# Onsager's bound, improved by the squares of the random-phase approximation: 6 electrons in 5 orbitals of the molecule CC(O)CO

The molecule C₃H₈O₂ (SMILES CC(O)CO, with its heavy atoms numbered from the left). Bond lengths in Å: C2–C4 1.54; C4–O5 1.41. We keep 6 electrons in 5 localized RHF/6-31G* orbitals, and freeze the other 36. Filled in the mean field: 1 = σ(C4–O5), 2 = σ(C2–C4), 3 = p(O5). Empty: 4 = σ*(C4–O5), 5 = σ*(C2–C4). The exchange integrals (pq|pq) listed below are rounded up, to keep the repulsion positive.

H = Σ h_pq E_pq + ½ Σ (pq|rs) (E_pq E_rs − δ_qr E_ps), where E_pq = a†_p↑ a_q↑ + a†_p↓ a_q↓. It is defined by these rounded integrals, in millihartree, with h_pq = h_qp and (pq|rs) = (qp|rs) = (rs|pq). Any others are zero.
h11 = −3754, h22 = −2790, h33 = −3059, h44 = −2553, h55 = −1842, h12 = −131, h13 = −36, h14 = 247, h15 = 11, h23 = −83, h24 = −111, h25 = 242, h34 = −16, h35 = −52, h45 = 89
(11|11) = 827, (11|22) = 387, (11|33) = 637, (11|44) = 692, (11|55) = 392, (22|22) = 720, (22|33) = 285, (22|44) = 438, (22|55) = 636, (33|33) = 752, (33|44) = 540, (33|55) = 289, (44|44) = 665, (44|55) = 443, (55|55) = 616
(12|12) = 10, (13|13) = 57, (14|14) = 176, (15|15) = 12, (23|23) = 3, (24|24) = 22, (25|25) = 153, (34|34) = 24, (35|35) = 9, (45|45) = 26
(11|12) = 16, (11|14) = −97, (11|15) = 6, (11|23) = 17, (11|24) = 35, (11|25) = −85, (11|34) = 3, (11|35) = 19, (11|45) = −25, (22|12) = 9, (22|13) = 18, (22|14) = 83, (22|15) = −24, (22|23) = −11, (22|24) = 2, (22|25) = 1, (22|34) = 4, (22|35) = −24, (22|45) = −12, (33|12) = 5, (33|13) = −1, (33|14) = −166, (33|15) = 12, (33|23) = 10, (33|24) = 25, (33|25) = −40, (33|34) = 4, (33|35) = 47, (33|45) = −21, (44|12) = 12, (44|13) = −1, (44|14) = −18, (44|15) = 4, (44|23) = 11, (44|24) = 20, (44|25) = −107, (44|34) = 3, (44|35) = 11, (44|45) = −10, (55|12) = 6, (55|13) = 12, (55|14) = 81, (55|15) = −18, (55|23) = −9, (55|25) = 6, (55|34) = 3, (55|35) = −23, (55|45) = −6
(12|13) = 8, (12|14) = 9, (12|15) = −8, (12|23) = 2, (12|24) = 13, (12|25) = −10, (12|35) = −1, (12|45) = −13, (13|14) = 1, (13|15) = −5, (13|24) = 6, (13|25) = 2, (13|34) = −29, (13|35) = 2, (13|45) = −12, (14|15) = −12, (14|23) = 1, (14|24) = −4, (14|25) = −35, (14|34) = −2, (14|35) = −25, (14|45) = 9, (15|24) = −11, (15|25) = −3, (15|34) = −4, (15|35) = 3, (15|45) = 14, (23|24) = 3, (23|25) = −11, (23|34) = 1, (23|35) = 1, (23|45) = −1, (24|25) = −6, (24|34) = 2, (24|35) = 1, (24|45) = −21, (25|35) = −6, (25|45) = −5, (34|35) = −1, (35|45) = −1

Proved bounds are rounded outwards, the gaps between them come from the printed numbers, and a number after “at most” is rounded up. Means, estimates and other approximate numbers below are rounded one at a time, so a list of them can miss its exact total in the last digit, and one that shows as zero may just be small. The bounds and gains that are used to compare choices come from unrounded coefficients, so a proof with rounded ones can differ from them. Choices that are combined are tuned again together, so their gains do not simply add.

The aim is to bound the lowest energy E of 6 electrons from below, by writing H as nonnegative operators plus a one-electron operator. Write E12 for E_pq with p = 1 and q = 2, n1 = E11, T12 = E12 + E21 and |A|² = A†A.

## The repulsion as a sum of squares

Measure the densities from their mean-field values: δn1 = n1 − 2, δn2 = n2 − 2, δn3 = n3 − 2, δn4 = n4 and δn5 = n5. Let X_pq be δn_p for p = q and T_pq for p < q, and W = ½ Σ (pq|rs) X_pq X_rs, summed over p ≤ q and r ≤ s. Then H − W = Σ h_pq E_pq + J − S. Here J is the mean field's Hartree potential less its Hartree energy, and S = ½ Σ (pr|rq) E_pq is the self-interaction:
J = −9834 + 3702 n1 + 2784 n2 + 3348 n3 + 3340 n4 + 2634 n5 + 60 T12 + 34 T13 − 360 T14 − 12 T15 + 32 T23 + 124 T24 − 248 T25 + 22 T34 + 84 T35 − 116 T45
S = 541 n1 + 454 n2 + 422.5 n3 + 456.5 n4 + 408 n5 + 9 T12 + T13 − 58.5 T14 − 5.5 T15 + 1.5 T23 + 13.5 T24 − 10.5 T25 + 5 T34 + 4 T35 − 17.5 T45

Completing the square in each X in turn (a Cholesky factorization) writes W as a sum of squares of Hermitian operators, whose weights are all positive: δn1 414, δn2 269, δn3 131, δn4 31, δn5 22, T12 4.7, T13 25, T14 34, T15 1.7, T23 0.66, T24 1.4, T25 31, T34 1.4, T35 0.71, T45 0.75. Dropping W, as Onsager did, leaves
H ≥ −9834 − 593 n1 − 460 n2 − 133.5 n3 + 330.5 n4 + 384 n5 − 80 T12 − 3 T13 − 54.5 T14 + 4.5 T15 − 52.5 T23 − 0.5 T24 + 4.5 T25 + T34 + 28 T35 − 9.5 T45
A one-electron operator is least when the lowest eigenvectors of its matrix are filled with two electrons each. Its eigenvalues, rounded down, are −634.4, −430.4, −126.5, 331.9 and 387.2, so E ≥ −9834 − 2·634.4 − 2·430.4 − 2·126.5 = −12216.6. Here and below, weights and slacks are shown rounded, but the weights' signs and the bounds on the eigenvalues were checked in exact arithmetic.

## A trial state

H is small enough to diagonalize numerically, so we use the ground state and its energy to choose a short trial state, allowing up to seven configurations and 26 determinants in all. For an upper bound, mix these configurations, where |↑↓2↑↓⟩ means a†_1↑ a†_2↓ a†_3↑ a†_3↓ a†_4↑ a†_5↓ acting on the vacuum, and so on:
φ1 = |22200⟩
φ2 = |02220⟩
φ3 = |20202⟩
φ4 = |↑↑2↓↓⟩ + |↑↓2↑↓⟩ − 2|↑↓2↓↑⟩ − 2|↓↑2↑↓⟩ + |↓↑2↓↑⟩ + |↓↓2↑↑⟩
φ5 = |↑2↑↓↓⟩ − |↑2↓↓↑⟩ − |↓2↑↑↓⟩ + |↓2↓↑↑⟩
φ6 = |22020⟩
φ7 = |00222⟩
The determinant |22200⟩ has the energy −2·3754 − 2·2790 − 2·3059 + 827 + 720 + 752 + 4·387 + 4·637 + 4·285 − 2·10 − 2·57 − 2·3 = −11811. By the Slater–Condon rules, the lower triangle of ⟨φi|H + 11811|φj⟩ is
φ1: 0
φ2: 176, 2098
φ3: 153, 0, 1812
φ4: 210, 132, 132, 24618
φ5: 92, 76, 0, 366, 8662
φ6: 24, 57, 0, 0, −32, 1481
φ7: 0, 153, 176, 210, 0, 0, 3906
Take ψ = 500 φ1 − 41 φ2 − 42 φ3 − 4 φ4 − 5 φ5 − 6 φ6 + 4 φ7. Then ⟨ψ|H + 11811|ψ⟩ = −7593112 and ⟨ψ|ψ⟩ = 253789, so E ≤ −11811 − 7593112/253789 ≤ −11840.9.

## Where the slack is

Dropping W treats every X as if it could stay at zero. But in |22200⟩ a transition density T_ia, from an orbital i to an emptier orbital a, has ⟨T_ia²⟩ = n_i − n_a, so the loss should be near ½ Σ (n_i − n_a)(ia|ia) = 176 + 12 + 22 + 153 + 24 + 9 = 396. The bounds are in fact about 375.7 apart, of which ⟨W⟩ in ψ is 339.8, and 35.9 is the one-electron operator's mean in ψ above its minimum.

## Squares that nearly vanish on the ground state

The de-excitation E_ia gives zero on the mean-field state, so a square built around it wastes little. With a little T_ia added, w E_ia + c T_ia = (w + c) E_ia + c E_ai has the form of an annihilation operator of the random-phase approximation. For any C = Σ c_pq X_pq and w > 0,
|w E_ia + C|²/w = w E_ai E_ia + ½ (T_ia C + C T_ia) + C²/w + ½ [E_ai − E_ia, C].
The two middle terms come out of W. The commutator is a one-electron operator, by [E_pq, E_rs] = δ_qr E_ps − δ_ps E_rq. The first term has to be paid for by the gap between the two orbitals' levels, which are the coefficients of n_i and n_a in the bound on H above. The operator E_ai E_ia is at most 2, and vanishes if a is empty or i is full, so for any split w = u + v with u, v ≥ 0,
2u (2 − n_i) + 2v n_a − w E_ai E_ia ≥ 0.
Subtracting this from H raises level i by 2u and lowers level a by 2v. For an estimate take C = c T_ia alone. It uses up the term ½ K T_ia² of W, where K = (ia|ia), when c + c²/w = K/2, and its commutator c (n_a − n_i) then gains c for each electron that i has more than a. The levels meet when 2w + 2c reaches their gap Δ, which gives c = KΔ/(2K + 2Δ).

| excitation i → a | K | Δ | c | w | estimated gain |
| --- | --- | --- | --- | --- | --- |
| 1 → 4 | 176 | 923.5 | 74 | 388 | 148 |
| 1 → 5 | 12 | 977 | 6 | 483 | 12 |
| 2 → 4 | 22 | 790.5 | 10.7 | 385 | 21 |
| 2 → 5 | 153 | 844 | 65 | 357 | 130 |
| 3 → 4 | 24 | 464 | 11.4 | 221 | 23 |
| 3 → 5 | 9 | 517.5 | 4.4 | 254 | 9 |

Excitations that share an orbital have to share its distance from the Fermi level, so begin with the best set that share none, leaving out any that gains under a tenth as much as the largest. That is 1 → 4 and 2 → 5, for an estimated gain of 278. Once T_ia² is used up, W can stay positive only if its other terms with T_ia go too. So each further X_pq enters C with about (ia|pq)/(1 + 2c/w), less whatever any other squares already take of that coupling. Since all the levels have to fit around one Fermi level, we take w and its split into u and v from a numerical optimization of every coefficient, and then tune them to suit this rule for C.

For 1 → 4 take u = 270 and v = 0:
1080 − 540 n1 − 270 E41E14 ≥ 0
|270 E14 + C14|²/270 ≥ 0, with C14 = 69.5 T14 − 67.5 δn1 + 55 δn2 − 111.4 δn3 − 16.1 δn4 + 53.9 δn5 + 5.6 T12 + 0.7 T13 − 8.1 T15 + 0.2 T23 − 2.9 T24 − 11 T25 − 1.3 T34 − 16.8 T35 + 5.8 T45
½ [E41 − E14, C14] = −69.5 n1 + 69.5 n4 + 1.45 T12 + 0.65 T13 − 25.7 T14 − 2.9 T15 + 2.8 T24 + 0.35 T34 − 4.05 T45

For 2 → 5 take u = 290 and v = 36:
1160 − 580 n2 + 72 n5 − 326 E52E25 ≥ 0
|326 E25 + C25|²/326 ≥ 0, with C25 = 63.6 T25 − 65.1 δn1 + 3.9 δn2 − 35.3 δn3 − 77.9 δn4 + 7.5 δn5 − 6.9 T12 + 1.5 T13 − 13.2 T14 − 2.6 T15 − 7.9 T23 − 4.5 T24 − 0.1 T34 − 5.3 T35 − 3.3 T45
½ [E52 − E25, C25] = −63.6 n2 + 63.6 n5 + 1.3 T12 − 3.45 T15 + 2.65 T23 + 1.65 T24 − 1.8 T25 − 3.95 T35 − 2.25 T45

Subtract all these nonnegative operators from H. An exact Cholesky factorization confirms that what remains of W is still a sum of squares. Its terms in the T_ia² are roughly
0.076 T14² + 5.7 T15² + 11 T24² + 0.044 T25² + 12 T34² + 3.4 T35²
Dropping it leaves
H ≥ −12074 + 16.5 n1 + 183.6 n2 − 133.5 n3 + 261 n4 + 248.4 n5 − 82.75 T12 − 3.65 T13 − 28.8 T14 + 10.85 T15 − 55.15 T23 − 4.95 T24 + 6.3 T25 + 0.65 T34 + 31.95 T35 − 3.2 T45
Its eigenvalues, rounded down, are −147.9, −16.1, 223.5, 250.1 and 266.1, so E ≥ −12074 − 2·147.9 − 2·16.1 + 2·223.5 = −11955.

The lower bound is at most 114.1 below the upper bound. Evaluating each nonnegative part in ψ shows where that slack lies.

| part | slack |
| --- | --- |
| the bound on E41E14 | 3.7 |
| the square for 1 → 4 | 14.2 |
| the bound on E52E25 | 4.7 |
| the square for 2 → 5 | 6.2 |
| what remains of W | 66.3 |
| the one-electron part | 19.0 |

## What to add next

- A square for another excitation takes its exchange integral out of W, but competes for the same gaps.
- The bound on E_ai E_ia is loose when both electrons have moved from i to a. Squares of pair operators can put that slack to use. A plain square leaves a loss of K − 2c = K²/(K + Δ), which is roughly twice the pair's true correlation energy, so they should win back about half of that.
- Any sum q of the δn is an integer, so q(q + 1) ≥ 0 and q(q − 1) ≥ 0. Subtracting a multiple of the first spends some of W to lower those orbitals' levels, and of the second to raise them, which can leave more room for u and v.
- A leftover term in T_ia lets the one-electron part mix i and a without paying any repulsion. Centring the squares on another density adds that density's potential, which can cancel the term.

With every coefficient optimized numerically, the inequalities used so far would give about −11952.8. The table has a selection of candidates. The last column is how much each candidate would add to that, optimized in the same way (computed, not proved).

| candidate | evidence | gain |
| --- | --- | --- |
| a square for 1 → 5 | what remains of W's T15² term is 11 in ψ, and level 5 is now 232 above level 1 | 11.1 |
| a square for 2 → 4 | what remains of W's T24² term is 21 in ψ, and level 4 is now 77 above level 2 | 11.1 |
| a square for 3 → 4 | what remains of W's T34² term is 23 in ψ, and level 4 is now 395 above level 3 | 24.0 |
| a square for 3 → 5 | what remains of W's T35² term is 7 in ψ, and level 5 is now 382 above level 3 | 12.1 |
| pair squares for 1 → 4 | ½ K²/(K + Δ) ≈ 14.1 | 15.9 |
| pair squares for 2 → 5 | ½ K²/(K + Δ) ≈ 11.7 | 9.8 |
| a downward shift of levels 2 and 5 | now at 184 and 248 | 0.0 |
| an upward shift of levels 2 and 5 | now at 184 and 248 | 0.0 |
| new centres | T14 has the coefficient −29, and level 4 is now 245 above level 1 | 11.0 |

Go through the best candidates in order of gain, keeping each that still adds enough to those already kept, up to three now and two more in a second and last round. What counts as enough is set afresh in each round, from its best gain and the distance to the upper bound. Take a square for 3 → 4, pair squares for 1 → 4 and a square for 3 → 5, for a bound of about −11900.7.

After that the others would add: a square for 1 → 5, 9.6; a square for 2 → 4, 11.5; pair squares for 2 → 5, 10.0; a downward shift of levels 2 and 5, 0.0; an upward shift of levels 2 and 5, 0.0; new centres, 2.2.

Take a square for 2 → 4 and pair squares for 2 → 5 as well, for a bound of about −11878.4.

## The improved proof

Start again from Onsager's form of H, with new weights and with operators D in place of the C. The weights are found as before, and the D follow the same rule as the C. With that rule and the rounding, the proof can fall short of the optimized bound.

With the pair operator P_p = a_p↓ a_p↑, the bound on E_ai E_ia still holds after subtracting 2u |P_i†|² + 2v |P_a|². Put in their place 2u |P_i† + t P_a†|² + 2v |P_a + t P_i|², which nearly vanish if −t is near the amplitude for moving the pair from i to a. Since 2 (P_a†P_i + P_i†P_a) = T_ia² − 2 E_ai E_ia + n_a − n_i, 2|P_i|² ≤ n_i and 2|P_a†|² ≤ 2 − n_a, that gives
2u (2 − n_i) + 2v n_a + ½ s (T_ia² + n_a − n_i) + u t² (2 − n_a) + v t² n_i − w E_ai E_ia ≥ 0,
where s = 2 (u + v) t and w = u + v + s. We round u t² and v t² up.

For 1 → 4 take u = 280, v = 0 and s = 71, so that t ≈ 0.13:
1129.2 − 595.5 n1 + 30.9 n4 + 35.5 T14² − 351 E41E14 ≥ 0
|351 E14 + D14|²/351 ≥ 0, with D14 = 45.8 T14 − 80.9 δn1 + 65 δn2 − 131.8 δn3 − 19.5 δn4 + 63.7 δn5 + 6.7 T12 + T13 − 9.7 T15 + 0.3 T23 − 3.1 T24 − 15.2 T25 − 1.3 T34 − 18 T35 + 6.7 T45
½ [E41 − E14, D14] = −45.8 n1 + 45.8 n4 + 1.55 T12 + 0.65 T13 − 30.7 T14 − 3.35 T15 + 3.35 T24 + 0.5 T34 − 4.85 T45

For 2 → 5 take u = 210, v = 18 and s = 58, so that t ≈ 0.13:
846.8 − 448.7 n2 + 61.6 n5 + 29 T25² − 286 E52E25 ≥ 0
|286 E25 + D25|²/286 ≥ 0, with D25 = 40.9 T25 − 70.8 δn1 + 4.8 δn2 − 38.9 δn3 − 84.1 δn4 + 8.6 δn5 − 7.1 T12 + 1.8 T13 − 12.4 T14 − 3.1 T15 − 8.5 T23 − 4.3 T24 − 0.1 T34 − 5.1 T35 − 3.8 T45
½ [E52 − E25, D25] = −40.9 n2 + 40.9 n5 + 1.55 T12 − 3.55 T15 + 2.55 T23 + 1.9 T24 − 1.9 T25 − 4.25 T35 − 2.15 T45

For 3 → 4 take u = 81 and v = 0:
324 − 162 n3 − 81 E43E34 ≥ 0
|81 E34 + D34|²/81 ≥ 0, with D34 = 10.5 T34 + 1.5 δn1 + 3.3 δn2 + 2.4 δn3 + 2.1 δn4 + 2.6 δn5 − 0.1 T12 − 23 T13 − 0.3 T14 − 3.1 T15 + 0.8 T23 + T24 − 0.6 T35 + 0.3 T45
½ [E43 − E34, D34] = −10.5 n3 + 10.5 n4 + 0.15 T13 − 11.5 T14 − 0.5 T23 + 0.4 T24 + 0.15 T34 − 0.15 T35 − 0.3 T45

For 3 → 5 take u = 47 and v = 0:
188 − 94 n3 − 47 E53E35 ≥ 0
|47 E35 + D35|²/47 ≥ 0, with D35 = 3.2 T35 + 7 δn1 − 15.1 δn2 + 28.1 δn3 + 5.2 δn4 − 14.2 δn5 − 0.6 T12 + 1.6 T13 − 2.4 T14 + 1.7 T15 + 0.6 T23 + 0.2 T24 − 0.8 T25 − 0.3 T34 − 0.3 T45
½ [E53 − E35, D35] = −3.2 n3 + 3.2 n5 − 0.85 T13 + 0.8 T15 + 0.4 T23 + 0.3 T25 + 0.15 T34 + 21.15 T35 − 0.15 T45

For 2 → 4 take u = 34 and v = 0:
136 − 68 n2 − 34 E42E24 ≥ 0
|34 E24 + D24|²/34 ≥ 0, with D24 = 8.6 T24 + 20.8 δn1 + 2.2 δn2 + 14 δn3 + 11.3 δn4 + δn5 + 8.5 T12 + 4.4 T13 − 0.3 T14 − 7.4 T15 + 1.8 T23 − 0.5 T25 + 0.4 T34 + 0.2 T35 − 13.9 T45
½ [E42 − E24, D24] = −8.6 n2 + 8.6 n4 + 0.15 T12 + 4.25 T14 − 0.2 T23 − 4.55 T24 + 6.95 T25 + 0.9 T34 − 0.25 T45

Subtract all these nonnegative operators from H. An exact Cholesky factorization confirms that what remains of W is still a sum of squares. Its terms in the T_ia² are roughly
0.060 T14² + 3.9 T15² + 0.12 T24² + 0.072 T25² + 0.13 T34² + 0.062 T35²
Dropping it leaves
H ≥ −12458 + 48.3 n1 + 106.2 n2 + 136.2 n3 + 234.7 n4 + 278.3 n5 − 83.25 T12 − 2.95 T13 − 16.55 T14 + 10.6 T15 − 54.75 T23 − 1.6 T24 − 0.85 T25 − 0.7 T34 + 11.25 T35 − 1.8 T45
Its eigenvalues, rounded down, are −20, 111, 195.8, 236.3 and 280.4, so E ≥ −12458 − 2·20 + 2·111 + 2·195.8 = −11884.4.

The lower bound is at most 43.5 below the upper bound. Evaluating each nonnegative part in ψ shows where that slack lies.

| part | slack |
| --- | --- |
| the bound on E41E14 | 1.4 |
| the square for 1 → 4 | 2.6 |
| the bound on E52E25 | 1.0 |
| the square for 2 → 5 | 1.7 |
| the bound on E43E34 | 0.1 |
| the square for 3 → 4 | 2.7 |
| the bound on E53E35 | 0.0 |
| the square for 3 → 5 | 0.7 |
| the bound on E42E24 | 1.0 |
| the square for 2 → 4 | 7.7 |
| what remains of W | 11.3 |
| the one-electron part | 13.2 |
| rounding of the total and of the rows above | 0.1 |

## Result

So −11884.4 ≤ E ≤ −11840.9 is proved for this Hamiltonian. The window is 43.5 millihartree wide, against the 29.9 by which the upper bound lies below the mean-field determinant. Diagonalizing in floating point gives E ≈ −11842.0, which isn't part of the proof.